Casimir bounds for a Heisenberg magnet on the infinite square-kagome lattice

Site i has spin sᵢ and spin vector Sᵢ (ħ = 1), for which its name also stands. Letters name the sites of a cell, subscripts give the cell's coordinates, and H is the sum of h over all translations. Enclose the ground-state energy per cell, e₀, for
  (a) h = −a₀₀·b₀₀ − b₀₀·c₀₀ − c₀₀·d₀₀ − a₀₀·d₀₀ + 2a₀₀·f₀₀ + 2b₀₀·f₀₀ + 2c₁₀·f₀₀ + 2d₁₀·f₀₀ + 2b₀₀·g₀₀ + 2c₀₀·g₀₀ + 2a₀₁·g₀₀ + 2d₀₁·g₀₀, with spin 1 on sites a, b, c and d; 1/2 on sites f and g
  (b) h = 2a₀₀·b₀₀ + 2b₀₀·c₀₀ + 2c₀₀·d₀₀ + 2a₀₀·d₀₀ + a₀₀·f₀₀ + b₀₀·f₀₀ + c₁₀·f₀₀ + d₁₀·f₀₀ + b₀₀·g₀₀ + c₀₀·g₀₀ + a₀₁·g₀₀ + d₀₁·g₀₀, with all spins 1/2
  (c) h = −a₀₀·b₀₀ − b₀₀·c₀₀ − c₀₀·d₀₀ − a₀₀·d₀₀ + 2a₀₀·f₀₀ + 2b₀₀·f₀₀ + 2c₁₀·f₀₀ + 2d₁₀·f₀₀ + 2b₀₀·g₀₀ + 2c₀₀·g₀₀ + 2a₀₁·g₀₀ + 2d₀₁·g₀₀, with all spins 1/2

Bounds are rounded outwards (lower ones down, upper ones up). Percentages come from the rounded numbers as printed.

(a) Giving each term its own lowest eigenvalue, e₀ ≥ −20. Larger blocks can do better, and the addition of angular momenta solves some of them. Translates of a term count as the same term.

If the spins of two groups of sites add up to p ≥ q, the scalar product of their spin vectors is at least −q(p + 1). Allowing stars (a site with some of its neighbours), write h as the sum of the left sides in
  −a₀₀·b₀₀ ≥ −1
  −b₀₀·c₀₀ ≥ −1
  −c₀₀·d₀₀ ≥ −1
  −a₀₀·d₀₀ ≥ −1
  2f₀₀·(a₀₀ + b₀₀ + c₁₀ + d₁₀) ≥ −2·(1/2)·5 = −5
  2g₀₀·(b₀₀ + c₀₀ + a₀₁ + d₀₁) ≥ −5
So e₀ ≥ −14. Allowing fully connected groups gains nothing. Allowing bipartite blocks (two groups with every bond between them) gains nothing.

For an upper bound, take the state, repeated in every cell, with
  a₀₀ + b₀₀ + c₁₀ + d₁₀ (spin 4) and f₀₀ coupled to spin 7/2 down, with scalar product −5/2 and ⟨a₀₀ᶻ⟩ = ⟨b₀₀ᶻ⟩ = ⟨c₁₀ᶻ⟩ = ⟨d₁₀ᶻ⟩ = −35/36, ⟨f₀₀ᶻ⟩ = 7/18
  g₀₀ᶻ = 1/2
In a group of sites at its largest spin p, Sᵢ acts as sᵢ/p times the group's spin, and an inner bond gives sᵢsⱼ. The moments follow from a rule: if spins p and q are coupled to total spin S with Sᶻ = S, the first has the mean z component [S(S+1) + p(p+1) − q(q+1)]/(2S + 2). A bond between separate factors of the state gives ⟨Sᵢᶻ⟩⟨Sⱼᶻ⟩. This gives ⟨h⟩ = −1 − (−35/36)·(−35/36) − 1 − (−35/36)·(−35/36) + 2·(−5/8) + 2·(−5/8) + 2·(−5/8) + 2·(−5/8) + 2·(−35/36)·(1/2) + 2·(−35/36)·(1/2) + 2·(1/2)·(−35/36) + 2·(1/2)·(−35/36) = −8281/648 ≤ −12.7793.

Hence −14 ≤ e₀ ≤ −12.7793, a gap of 9.6% of the trial energy's depth below the spectrum's mean (at 0).

(b) Term by term, e₀ ≥ −12.

Allowing stars, write h as the sum of the left sides in
  a₀₁·(g₀₀ + b₀₁ + d₀₁ + f₀₁) ≥ −(1/2)·3 = −3/2
  b₀₀·(a₀₀ + c₀₀ + f₀₀ + g₀₀) ≥ −3/2
  c₁₀·(f₀₀ + b₁₀ + d₁₀ + g₁₀) ≥ −3/2
  d₁₁·(g₁₀ + f₀₁ + a₁₁ + c₁₁) ≥ −3/2
The shared terms add up: 1 + 1 = 2 for a₀₀·b₀₀, a₀₀·d₀₀, b₀₀·c₀₀, c₀₀·d₀₀. So e₀ ≥ −6.

Over all pairs of a group with total spin S, Σ Sᵢ·Sⱼ = [S(S+1) − Σ sᵢ(sᵢ+1)]/2. Allowing fully connected groups, write h as the sum of the left sides in
  a₀₀·(b₀₀ + d₀₀) ≥ −(1/2)·2 = −1
  c₀₀·(b₀₀ + d₀₀) ≥ −1
  a₀₀·b₀₀ + a₀₀·f₀₀ + b₀₀·f₀₀ ≥ (3/4 − 3·(3/4))/2 = −3/4
  b₀₀·c₀₀ + b₀₀·g₀₀ + c₀₀·g₀₀ ≥ −3/4
  f₀₀·c₁₀ + f₀₀·d₁₀ + c₁₀·d₁₀ ≥ −3/4
  g₀₀·a₀₁ + g₀₀·d₀₁ + a₀₁·d₀₁ ≥ −3/4
Here 1 + 1 = 2 for a₀₀·b₀₀, a₀₀·d₀₀, b₀₀·c₀₀, c₀₀·d₀₀. So e₀ ≥ −5. Allowing bipartite blocks gains nothing.

For an upper bound, take the state, repeated in every cell, with
  b₀₀ + d₀₀ (spin 1) and a₀₀ + c₀₀ (spin 1) coupled to spin 0, with scalar product −2
  f₀₀ᶻ = g₀₀ᶻ = 1/2
This gives ⟨h⟩ = 2·(−1/2) + 2·(−1/2) + 2·(−1/2) + 2·(−1/2) = −4.

Hence −5 ≤ e₀ ≤ −4, a gap of 25% of the trial energy's depth below the spectrum's mean (at 0).

(c) Term by term, e₀ ≥ −13.

Allowing stars, write h as the sum of the left sides in
  −a₀₀·b₀₀ ≥ −1/4
  −b₀₀·c₀₀ ≥ −1/4
  −c₀₀·d₀₀ ≥ −1/4
  −a₀₀·d₀₀ ≥ −1/4
  2f₀₀·(a₀₀ + b₀₀ + c₁₀ + d₁₀) ≥ −2·(1/2)·3 = −3
  2g₀₀·(b₀₀ + c₀₀ + a₀₁ + d₀₁) ≥ −3
So e₀ ≥ −7. Allowing fully connected groups gains nothing. Allowing bipartite blocks gains nothing.

For an upper bound, take the state, repeated in every cell, with
  b₀₀ + c₀₀ + a₀₁ + d₀₁ (spin 2) and g₀₀ coupled to spin 3/2 down, with scalar product −3/2 and ⟨b₀₀ᶻ⟩ = ⟨c₀₀ᶻ⟩ = ⟨a₀₁ᶻ⟩ = ⟨d₀₁ᶻ⟩ = −9/20, ⟨g₀₀ᶻ⟩ = 3/10
  f₀₀ᶻ = 1/2
This gives ⟨h⟩ = −(−9/20)·(−9/20) − 1/4 − (−9/20)·(−9/20) − 1/4 + 2·(−9/20)·(1/2) + 2·(−9/20)·(1/2) + 2·(1/2)·(−9/20) + 2·(1/2)·(−9/20) + 2·(−3/8) + 2·(−3/8) + 2·(−3/8) + 2·(−3/8) = −5.705.

Hence −7 ≤ e₀ ≤ −5.705, a gap of 23% of the trial energy's depth below the spectrum's mean (at 0).